Making a bootstrap see the offset charge of a loop of three Josephson junctions

Superconducting islands 1 and 2 and the ground, 0, are joined by the junctions 1–0 (area 0.5), 1–2 (area 0.75) and 2–0. A junction of the default area, 1, has capacitance C and Josephson energy 0.5, in units of e²/2C. A further capacitance 0.5C joins 2–0. H = 4(n − g)ᵀc⁻¹(n − g) + V, where c is the capacitance matrix in units of C, nⱼ = −i ∂/∂φⱼ counts Cooper pairs, with no cut-off, the offset charges are g = (0.25, 0.25), and
  V = −0.25 cos φ₁ − 0.5 cos φ₂ − 0.375 cos(φ₁ − φ₂).
Bound the ground energy E₀.

Bounds, including those on the charging energy, ε and the shift, are rounded outwards (lower ones down, upper ones up). Gaps and percentages come from the printed numbers.

Here c = [1.25, −0.75; −0.75, 2.25], so the charging energy at g = 0 is (36n₁² + 24n₁n₂ + 20n₂²)/9. With the offsets it is (36n₁² + 24n₁n₂ + 20n₂² − 24n₁ − 16n₂ + 5)/9. With uⱼ = exp(iφⱼ), n − g has the same commutators as n, so squares alone can't prove more than the ground energy at g = 0. But charges are integers, which makes each of these products P nonnegative:
  n₁(n₁ − 1), n₂(n₂ − 1), (n₁ + n₂)(n₁ + n₂ − 1), (n₁ − n₂)(n₁ − n₂ − 1)

Subtracting
  n₁(n₁ − 1) + 1.4(n₁ + n₂)(n₁ + n₂ − 1)
leaves the charging energy (72n₁² − 6n₁n₂ + 37n₂² − 12n₁ − 17n₂ + 25)/45, which is at least 0.4983 for all real n. Its offset can only raise the energy, so E₀ ≥ 0.4983 + min ε, where ε is the local energy of any exp F under (72n₁² − 6n₁n₂ + 37n₂²)/45 + V. Take
  F = 0.17 cos φ₁ + 0.43 cos φ₂ + 0.11 cos(φ₁ − φ₂)
  ∂₁F = −0.17 sin φ₁ − 0.11 sin(φ₁ − φ₂)
  ∂₂F = −0.43 sin φ₂ + 0.11 sin(φ₁ − φ₂)
  ε = (−103136 − 18040 cos φ₁ − 159850 cos φ₂ + 20808 cos 2φ₁ − 4386 cos(φ₁ + φ₂) − 80114 cos(φ₁ − φ₂) + 68413 cos 2φ₂ + 28050 cos(2φ₁ − φ₂) + 37840 cos(φ₁ − 2φ₂) + 13915 cos(2φ₁ − 2φ₂))/900000
A sum of squares proves ε ≥ −0.33, so E₀ ≥ 0.1683. With more harmonics,
  F = 0.18 cos φ₁ + 0.51 cos φ₂ + 0.14 cos(φ₁ − φ₂) − 0.02 cos 2φ₂ − 0.01 cos(2φ₁ − φ₂) − 0.01 cos(φ₁ − 2φ₂)
  ε = (−143266 − 18216 cos φ₁ − 90964 cos φ₂ + 27714 cos 2φ₁ − 1494 cos(φ₁ + φ₂) + 3154 cos(φ₁ − φ₂) + 39845 cos 2φ₂ − 344 cos(2φ₁ + φ₂) − 29600 cos(2φ₁ − φ₂) + 432 cos(φ₁ + 2φ₂) + 10288 cos(φ₁ − 2φ₂) − 15096 cos 3φ₂ − 5292 cos(3φ₁ − φ₂) + 15346 cos(2φ₁ − 2φ₂) − 12334 cos(φ₁ − 3φ₂) + 592 cos 4φ₂ − 5320 cos(3φ₁ − 2φ₂) − 3996 cos(2φ₁ − 3φ₂) + 616 cos(φ₁ − 4φ₂) + 337 cos(4φ₁ − 2φ₂) + 466 cos(3φ₁ − 3φ₂) + 232 cos(2φ₁ − 4φ₂))/900000
Now ε ≥ −0.26, so E₀ ≥ 0.2383. On the charge states (0, −1), (0, 0), (0, 1), (1, −1), (1, 0),
  H = [41/9, −0.25, 0, −0.125, 0; −0.25, 5/9, −0.25, −0.1875, −0.125; 0, −0.25, 1, 0, −0.1875; −0.125, −0.1875, 0, 29/9, −0.25; 0, −0.125, −0.1875, −0.25, 17/9],
and the vector (0.06, 1, 0.46, 0.08, 0.15) gives E₀ ≤ 0.391.

Level L imposes ⟨O†O⟩ ≥ 0 on products of up to L of V's exponentials, or up to L − 1 and one charge, and ⟨O†PO⟩ ≥ 0 on products of up to L − 1. The duals are checked exactly. The gap is the distance to the best upper bound, relative to the shift E₀(g) − E₀(0) ≈ 0.462.

L | free moments | lower bound without P | with P | gap | seconds
1 | 20 | −0.18 | 0.18 | 0.42 | 0.04
2 | 98 | −0.0905 | 0.3700 | 0.0049 | 0.7
3 | 248 | −0.0895873 | 0.3722570 | 2.2×10⁻⁵ | 11

A trial state with all |nⱼ| ≤ 15 gives E₀ ≤ 0.3722670. At g = 0, the last bound without P and a similar trial state put E₀(0) in [−0.0895873, −0.0895796], so the shift lies in [0.4618366, 0.4618543]. At level 2 the heaviest term with P is about 1.2 O†PO, with P = n₁(n₁ − 1) and O ≈ 1 + 0.2u₂ + 0.1u₂⁻¹ − 0.1u₁⁻¹u₂, rounded to tenths and without any smaller terms.

kept at level 2 (selected cases) | lower bound | part of the full gain
no P | −0.0905 | 0%
only ⟨P⟩ ≥ 0 | 0.2891 | 82.4%
only single islands' P | 0.3121 | 87.4%
only P = n₁(n₁ − 1) | 0.1004 | 41.5%
only P = n₂(n₂ − 1) | 0.0070 | 21.2%
only P = (n₁ + n₂)(n₁ + n₂ − 1) | 0.2250 | 68.5%
everything | 0.3700 | 100%

The last optimum without P has ⟨n⟩ = g, and its least ⟨P⟩ is ⟨(n₁ + n₂)(n₁ + n₂ − 1)⟩ = −0.22, which no integer charge allows.

As the first offset varies, with the products P shifted to follow it:

g₁ | E₀, from level 2 and a trial state
0 | [0.0280, 0.0302]
0.2 | [0.2734, 0.2757]
0.4 | [0.6487, 0.6539]
0.6 | [0.3833, 0.3858]
0.8 | [0.0639, 0.0656]